Contact forces on a line: energy bounds for ABC with masses 3 : 1 : 6

Particles on a continuous line, at zero total momentum, have H = Σpᵢ²/2mᵢ − Σgᵢⱼ δ(xᵢ − xⱼ), with ħ = 1, masses m_A = 3, m_B = 1 and m_C = 6, and couplings g_AC = 3, g_BC = 2 and g_AB = 1, 2 or 5. Bound the bottom E of the spectrum of ABC, and test its stability.

Bounds given as decimals are rounded outwards (lower ones down, upper ones up), and decimal values of ε down. Percentages come from the printed numbers.

Pairs. If the kinetic energy is shared out as Σaᵢⱼpᵢⱼ², with pᵢⱼ conjugate to xᵢ − xⱼ, each attractive pair contributes at least −g²/4a. With μ the reduced mass, the naive a = 1/(4μ) drops the pairs' overall motion, and Hall and Post's a = (mᵢ + mⱼ)/(2μΣm) does not. Their optimized version also mixes spectators' momenta into each pᵢⱼ (particles are numbered alphabetically). Percentages are gaps to the best upper bound, relative to its size.
For g_AB = 1, the attractive pairs AB, AC and BC get a = (1/3, 1/8, 7/24) and E ≥ −3/4 − 18 − 24/7 = −621/28 (78%), or a = (4/15, 9/40, 49/120) and E ≥ −15/16 − 10 − 120/49 ≥ −13.39 (7.5%). With p₁₂ = (p₁ − p₂)/2 + (7/18)p₃, p₁₃ = (p₁ − p₃)/2 − (1/6)p₂ and p₂₃ = (p₂ − p₃)/2 − (15/34)p₁, the shares can be a = (0.2160, 0.2460, 0.3853), rounded down, and E ≥ −12.90 (3.6%).
For g_AB = 2, the attractive pairs AB, AC and BC get a = (1/3, 1/8, 7/24) and E ≥ −3 − 18 − 24/7 = −171/7 (66%), or a = (4/15, 9/40, 49/120) and E ≥ −15/4 − 10 − 120/49 ≥ −16.20 (9.9%). With p₁₂ = (p₁ − p₂)/2 + (13/37)p₃, p₁₃ = (p₁ − p₃)/2 − (1/9)p₂ and p₂₃ = (p₂ − p₃)/2 − (2/5)p₁, the shares can be a = (0.3245, 0.2397, 0.3118), rounded down, and E ≥ −15.68 (6.4%).
For g_AB = 5, the attractive pairs AB, AC and BC get a = (1/3, 1/8, 7/24) and E ≥ −75/4 − 18 − 24/7 = −1125/28 (59%), or a = (4/15, 9/40, 49/120) and E ≥ −375/16 − 10 − 120/49 ≥ −35.89 (42%). With p₁₂ = (p₁ − p₂)/2 + (2/7)p₃, p₁₃ = (p₁ − p₃)/2 + (1/20)p₂ and p₂₃ = (p₂ − p₃)/2 − (1/4)p₁, the shares can be a = (0.5080, 0.2138, 0.2049), rounded down, and E ≥ −27.71 (9.4%).

Orderings. Cut space into the orderings of the particles, and split each contact's g into shares y and y′ for the two orderings that meet there. In one ordering, give the particles numbers u that step up by y from left to right. Completing the squares |∂ᵢΨ + 2mᵢuᵢΨ|², with Σmu shifted to 0, absorbs those shares and leaves the energy ε = −2[Σmu² − (Σmu)²/Σm], so E ≥ min ε. One choice is y = g/2. Another is Barta's, 2mᵢuᵢ = −∂ᵢ ln ψ for ψ = exp(−Σκᵢⱼ|xᵢ − xⱼ|) with κ = μg, and then ε is ψ's local energy. Mirror images are counted together.
For g_AB = 1, κ = 3/4 (AB), 6 (AC) and 12/7 (BC).
ordering | ε for y = g/2 | 2mu from ψ | its ε
ABC | −189/20 | −27/4, −27/28, 54/7 | −729/56
ACB | −261/20 | −27/4, 30/7, 69/28 | −681/56
BAC | −261/20 | −69/28, −21/4, 54/7 | −705/56
Halving is limited by ACB, where u = (0, 3/2, 5/2) and E ≥ −2[79/4 − (23/2)²/10] = −261/20 (4.8%). Barta's choice is limited by ABC, and gives E ≥ −729/56 (4.5%).
For g_AB = 2, κ = 3/2 (AB), 6 (AC) and 12/7 (BC).
ordering | ε for y = g/2 | 2mu from ψ | its ε
ABC | −81/5 | −15/2, −3/14, 54/7 | −201/14
ACB | −261/20 | −15/2, 30/7, 45/14 | −225/14
BAC | −81/5 | −45/14, −9/2, 54/7 | −27/2
Halving is limited by ABC, where u = (0, 1, 2) and E ≥ −2[25 − 13²/10] = −81/5 (9.9%). Barta's choice is limited by ACB, and gives E ≥ −225/14 (9.0%).
For g_AB = 5, κ = 15/4 (AB), 6 (AC) and 12/7 (BC).
ordering | ε for y = g/2 | 2mu from ψ | its ε
ABC | −981/20 | −39/4, 57/28, 54/7 | −183/8
ACB | −261/20 | −39/4, 30/7, 153/28 | −1809/56
BAC | −621/20 | −153/28, −9/4, 54/7 | −1161/56
Halving is limited by ABC, where u = (0, 5/2, 7/2) and E ≥ −2[319/4 − (47/2)²/10] = −981/20 (94%). Barta's choice is limited by ACB, and gives E ≥ −1809/56 (28%).

Best shares. Maximizing min ε, with y + y′ ≥ g at each contact, is a convex problem, whose solution is rounded here. The last column compares its multipliers with the orderings' probabilities in the best one-term trial state, each rounded so that they add up to 1. For g_AB = 1:
ordering | y | ε | probability
ABC | 0.628, 1.101 | −12.46 | 0.150 / 0.147
ACB | 1.495, 0.899 | −12.46 | 0.450 / 0.453
BAC | 0.372, 1.505 | −12.47 | 0.400 / 0.400
So E ≥ −12.47, and with six decimals in y, E ≥ −12.4586 (0.0080%, 0.05 s).
For g_AB = 2:
ordering | y | ε | probability
ABC | 1.118, 0.799 | −14.75 | 0.172 / 0.174
ACB | 1.538, 1.201 | −14.75 | 0.438 / 0.424
BAC | 0.882, 1.462 | −14.76 | 0.390 / 0.402
So E ≥ −14.76, and with six decimals in y, E ≥ −14.7502 (0.061%, 0.02 s).
For g_AB = 5:
ordering | y | ε | probability
ABC | 2.547, −0.101 | −25.45 | 0.220 / 0.232
ACB | 1.763, 2.101 | −25.45 | 0.395 / 0.356
BAC | 2.453, 1.237 | −25.46 | 0.385 / 0.412
So E ≥ −25.46, and with six decimals in y, E ≥ −25.45 (0.47%, 0.02 s).

Upper bounds. The state exp(−Σ c × gap between neighbours) is continuous if each rate c depends only on the two groups that the gap separates, and an ordering then has weight Π1/c, as does its mirror image.
For g_AB = 1, ψ has c = 27/4 (A|BC), 69/28 (B|AC) and 54/7 (C|AB), and the weighted mean of its ε gives E ≤ −12.45. Rates (6.8, 2.5, 7.7) give −12.4569, and a sum of six such terms gives −12.4576 (0.3 s).
For g_AB = 2, ψ has c = 15/2 (A|BC), 45/14 (B|AC) and 54/7 (C|AB), and the weighted mean of its ε gives E ≤ −14.72. Rates (7.4, 3.2, 7.8) give −14.7337, and a sum of six such terms gives −14.7412 (0.6 s).
For g_AB = 5, ψ has c = 39/4 (A|BC), 153/28 (B|AC) and 54/7 (C|AB), and the weighted mean of its ε gives E ≤ −25.13. Rates (9.6, 5.4, 8.3) give −25.23, and a sum of six such terms gives −25.33 (1.6 s).

Result. The same method bounds the fragments, whose energies are the break-up thresholds. For g_AB = 1, −12.4586 ≤ E ≤ −12.4576. The thresholds obey E(AC) ≥ −9, E(BC) ≥ −12/7 and E(AB) ≥ −3/8, so ABC is stable by at least 3.4. For g_AB = 2, −14.7502 ≤ E ≤ −14.7412. The thresholds obey E(AC) ≥ −9, E(BC) ≥ −12/7 and E(AB) ≥ −3/2, so ABC is stable by at least 5.7. For g_AB = 5, −25.45 ≤ E ≤ −25.33. The thresholds obey E(AB) ≥ −75/8, E(AC) ≥ −9 and E(BC) ≥ −12/7, so ABC is stable by at least 15.